An electron and a repulsive charge in a disc with a magnetic field: Temple and Lehmann bounds

In effective atomic units, H = ½(−i∇ + A)² + 1/r acts in the 2D continuum region r < 2, with ψ = 0 at r = 2. The vector potential A_φ = ½r describes a uniform field B = 1. States go as e^(imφ). Enclose E, the lowest level with m = −1. Levels are counted within that sector.

Bounds, including intermediate ones, are rounded outwards (lower ones down, upper ones up). Gaps and percentages come from the printed numbers.

If E < ρ ≤ E₂, the second level, then (H − E)(H − ρ) ≥ 0. That gives Temple's E ≥ ⟨H⟩ − variance/(ρ − ⟨H⟩) whenever ⟨H⟩ < ρ. Here ½(m/r + A_φ)² = 0.5/r² − 0.5 + 0.125r². Since 1/r − 0.5 + 0.125r² ≥ 0.444, and the second level without it is at least 6.152, E₂ ≥ 6.596. Rounding down, take ρ = 6.5.

Put r = 2x and write the radial function as r f(x). On 0 < x < 1,
  Hf = [−x f″ − 3f′ + (4 − 4x + 4x³)f]/(8x).
The measure is x³ dx, and f needs f(1) = 0. The first three basis functions are
  f₁ = 1 − x,  Hf₁ = (7/8)/x − 1 + ½x + ½x² − ½x³
  f₂ = x − x²,  Hf₂ = −(3/8)/x + 3/2 − x + ½x² + ½x³ − ½x⁴
  f₃ = x² − x³,  Hf₃ = −1 + (19/8)x − x² + ½x³ + ½x⁴ − ½x⁵
i, j | ⟨fᵢ, fⱼ⟩ | ⟨fᵢ, Hfⱼ⟩ | ⟨Hfᵢ, Hfⱼ⟩
1, 1 | 1/60 | 143/3360 | 1007/8064
1, 2 | 1/105 | 7/288 | 33697/443520
2, 2 | 1/168 | 179/10080 | 1801/21120
1, 3 | 1/168 | 79/5040 | 6201/98560
2, 3 | 1/252 | 41/3080 | 982559/11531520
3, 3 | 1/360 | 163/14784 | 548893/5765760

Alone, f₁ has ⟨H⟩ = 143/56 ≈ 2.5536 and variance 0.9718. Subtracting 0.9718/3.946 ≈ 0.2463 gives E ≥ 2.307.
The 2×2 secular equation 432ε² − 4386ε + 8383 = 0 has roots 2.5536 and 7.5993 (rounded up), so E ≤ 2.5536. Lehmann's vector, which maximizes the Temple bound, is near
  f = 2f₁ − f₂ = 2 − 3x + x²,
  Hf = (17/8)/x − 7/2 + 2x + ½x² − (3/2)x³ + ½x⁴,
with ⟨H⟩ = 305/116 ≈ 2.629 and variance 1.222. Subtracting 1.222/3.871 ≈ 0.316 gives E ≥ 2.313.
The 3×3 secular equation 23232ε³ − 610896ε² + 4237606ε − 7147525 = 0 has roots 2.5054, 7.5718 and 16.219 (rounded up), so E ≤ 2.5054. Lehmann's vector is near
  f = 3f₁ + 9f₂ − 8f₃ = 3 + 6x − 17x² + 8x³,
  Hf = −(3/4)/x + 37/2 − (53/2)x + 14x² − x³ − (17/2)x⁴ + 4x⁵,
with ⟨H⟩ = 64881/25894 ≈ 2.505638 and variance 0.009745. Subtracting 0.009745/3.994 ≈ 0.002440 gives E ≥ 2.50319.

More polynomials close the gap, which is given relative to Δ = E₂ − E ≈ 4.60:
functions | Ritz upper | Temple with Ritz's vector | Lehmann lower | gap/Δ | seconds
1 | 2.56 | 2.30 | 2.30 | 0.057 | 0.001
2 | 2.56 | 2.30 | 2.33 | 0.050 | 0.002
3 | 2.5054 | 2.5014 | 2.5033 | 4.6e-4 | 0.003
4 | 2.5054 | 2.5015 | 2.5034 | 4.3e-4 | 0.004
6 | 2.5051178 | 2.5051050 | 2.5051117 | 1.3e-6 | 0.006
8 | 2.5051175134 | 2.5051174982 | 2.5051175069 | 1.4e-9 | 0.01

The lower bound that each floor gives, with three functions (the last is min Hψ/ψ for a polynomial with one node):
floor | ρ | Lehmann
potential's minimum | 6.596 | 2.50344
local energy | 7.1 | 2.50369
At ρ = 6.5, raising the lower bound from 2.5033 to 2.5051175069 closes 87% of the 3-function gap.

Local-energy bounds on the lowest level at five values of m:
m | lower | upper
1 | 3.5051 | 3.5052
0 | 2.2774 | 2.2775
−1 | 2.5051 | 2.5052
−2 | 3.3575 | 3.3576
−3 | 4.6025 | 4.6026
So E lies above the lowest level of m = 0, and below every level of m = 1, −2 and −3.